Relaxation rate of a facilitated spin chain

In equilibrium the sites of an infinite chain independently hold 0 or 1, with probabilities 1/3 and 2/3. Site i is redrawn at rate 1 if at least one of the sets {i − 1, i + 1}, {i − 1, i + 2, i + 3} and {i + 1, i + 2, i + 3} holds only 1's, and is frozen otherwise. Bound the generator's gap Δ.

All bounds are rounded outwards (lower ones down, upper ones up). The percentage width comes from the printed bounds, as does the percentage after “at least”, which is rounded down.

Minus the generator is H = Σhᵢ, where hᵢ = g(1 − average over site i), and the rate g depends on the context, which is written with a dot for that site. A site with 111 on its right is always mobile, so that string can spread to free any site, and only constants are invariant.

On 2 free sites (in parentheses) between fixed ones, the nonzero blocks of H are
0(00,01,10,11)111 (and 1 more with this spectrum): [[2,−2,0,0], [−1,3,0,−2], [0,0,2,−2], [0,−1,−1,2]]/3, characteristic polynomial x(x − 1)(3x² − 6x + 2), eigenvalues 0, (3 − √3)/3, 1, (3 + √3)/3
0(01,10,11)110 (and 3 more with this spectrum): [[2,0,−2], [0,2,−2], [−1,−1,2]]/3, eigenvalues 0, 2/3, 4/3
0(10,11)011 (and 5 more with this spectrum): [[2,−2], [−1,1]]/3, eigenvalues 0, 1
1(00,01,10,11)111: [[4,−2,−2,0], [−1,3,0,−2], [−1,0,3,−2], [0,−1,−1,2]]/3, eigenvalues 0, 1 (×2), 2

On 3 free sites, the slowest blocks of H are
0(000,001,010,011,100,101,110,111)111: [[2,−2,0,0,0,0,0,0], [−1,3,0,−2,0,0,0,0], [0,0,2,−2,0,0,0,0], [0,−1,−1,4,0,0,0,−2], [0,0,0,0,4,−2,−2,0], [0,0,0,0,−1,3,0,−2], [0,0,0,0,−1,0,3,−2], [0,0,0,−1,0,−1,−1,3]]/3, characteristic polynomial x(x − 1)²(9x² − 21x + 8)(9x³ − 33x² + 32x − 6), eigenvalues 0, 0.245, (7 − √17)/6, 1 (×2), 1.25, …
0(001,010,011,100,101,110,111)110: [[2,0,−2,0,0,0,0], [0,2,−2,0,0,0,0], [−1,−1,4,0,0,0,−2], [0,0,0,2,0,−2,0], [0,0,0,0,2,0,−2], [0,0,0,−1,0,3,−2], [0,0,−1,0,−1,−1,3]]/3, characteristic polynomial x(3x − 2)(243x⁵ − 1296x⁴ + 2511x³ − 2160x² + 804x − 104), eigenvalues 0, 0.289, 0.464, 2/3, 1.04, …

Upper bounds. A test function Σₓe^(ikx)uₓ gives Δ ≤ f/S, its Dirichlet form over its variance, per site. Below, [w] is 1 where the string w occurs and 0 elsewhere. For u = [000000] at k = 0, f sums probability × rate × |change|² over one direction of each move that contributes: 00000(1→0)111 16/19683 × 1/3 × 1. S is the Fourier sum of the covariances at all distances, and both come from unrounded values. The best few distinct bounds from each length of string, with k the best multiple of π/2 or π/3 for each u:
u | mean | covariance at distance 0, 1, … | k | S | f | Δ ≤
[0] | 1/3 | 2/9 | 0 | 2/9 | 104/729 | 52/81
[00] | 1/9 | 8/81, 2/81 | 0 | 4/27 | 32/729 | 8/27
[01] | 2/9 | 14/81, −4/81 | π | 22/81 | 136/729 | 68/99
[000] | 1/27 | 26/729, 8/729, 2/729 | 0 | 46/729 | 16/2187 | 8/69
[100] | 2/27 | 50/729, −4/729, −4/729 | π/2 | 58/729 | 80/2187 | 40/87
[0000] | 1/81 | 80/6561, 26/6561, 8/6561, 2/6561 | 0 | 152/6561 | 16/6561 | 2/19
[00000] | 1/243 | 242/59049, 80/59049, 26/59049, 8/59049, … | 0 | 158/19683 | 16/19683 | 8/79
[000000] | 1/729 | 0.00137, 0.000455, 80/531441, 26/531441, … | 0 | 1444/531441 | 16/59049 | 36/361
Optimizing u on 2, 3, 7, 9 sites (2, 4, 64, 256 parameters, 0.3 s) gives Δ ≤ 8/27, 0.114, 0.0637, 0.0560 at k = 0.

Lower bounds. Let εₘ be the least nonzero level of m consecutive terms with the worst fixed boundary. Terms more than 3 apart commute, so their products are ≥ 0, and ‖h‖ ≤ 1. Squaring the block and adding its translates, as Knabe did, then gives Δ ≥ (mεₘ − 3²)/(m − 3), which no length below makes positive. More flexibly, a semidefinite program makes Σᵢⱼhᵢhⱼ/(m − |i − j|) − γΣhᵢ/m + Y⊗1 − 1⊗Y ≥ 0 on the block, where Y acts on the excited states of m − 1 terms, within each class of strings that they connect. Over all translates Y cancels and only distant products are missing, so H² ≥ γH and Δ ≥ γ.
m | largest matrix | εₘ ≥ | that boundary | unknowns in Y | γ | seconds
4 | 16 | 0.1527 | 0…111 | 177 | fails (≈ −0.20) | 0.1
5 | 32 | 0.1100 | 0…111 | 809 | fails (≈ −0.025) | 0.5
6 | 64 | 0.0885 | 0…111 | 3420 | 0.0175 | 9
7 | 128 | 0.0759 | 0…111 | – | not run | 0.07
8 | 256 | 0.0679 | 0…111 | – | not run | 0.3

What mattered at m = 6. Each version of that inequality is limited by a worst block state (uncertified), whose products at distance 0, 1, … add up to about the best γ, in units of its energy. With Y = 0 it has 40, 12, 15, 21, 6, 6% of its energy on successive terms, whereas Y forces equal shares.
version | % of its energy in the leading contexts | products by distance | γ
Y = 0 | 0·111: 62, 1·111: 21, 1·011: 9, 1·101: 5, the rest: 3 | 1.000, −0.234, −0.413, −0.745, 0.016, 0.005 | none
no products beyond distance 3 | 0·111: 63, 1·011: 19, 1·111: 9, 1·101: 4, the rest: 5 | 1.000, −0.366, −0.265, −0.451 | none
full | 0·111: 76, 1·011: 12, 1·111: 6, 1·101: 3, the rest: 3 | 1.0000, −0.4546, −0.1904, −0.3771, 0.0285, 0.0112 | 0.0175

So 0.0175 ≤ Δ ≤ 0.0560, a width of 69% of the upper bound. The level ε₈ exceeds Δ by at least 21%.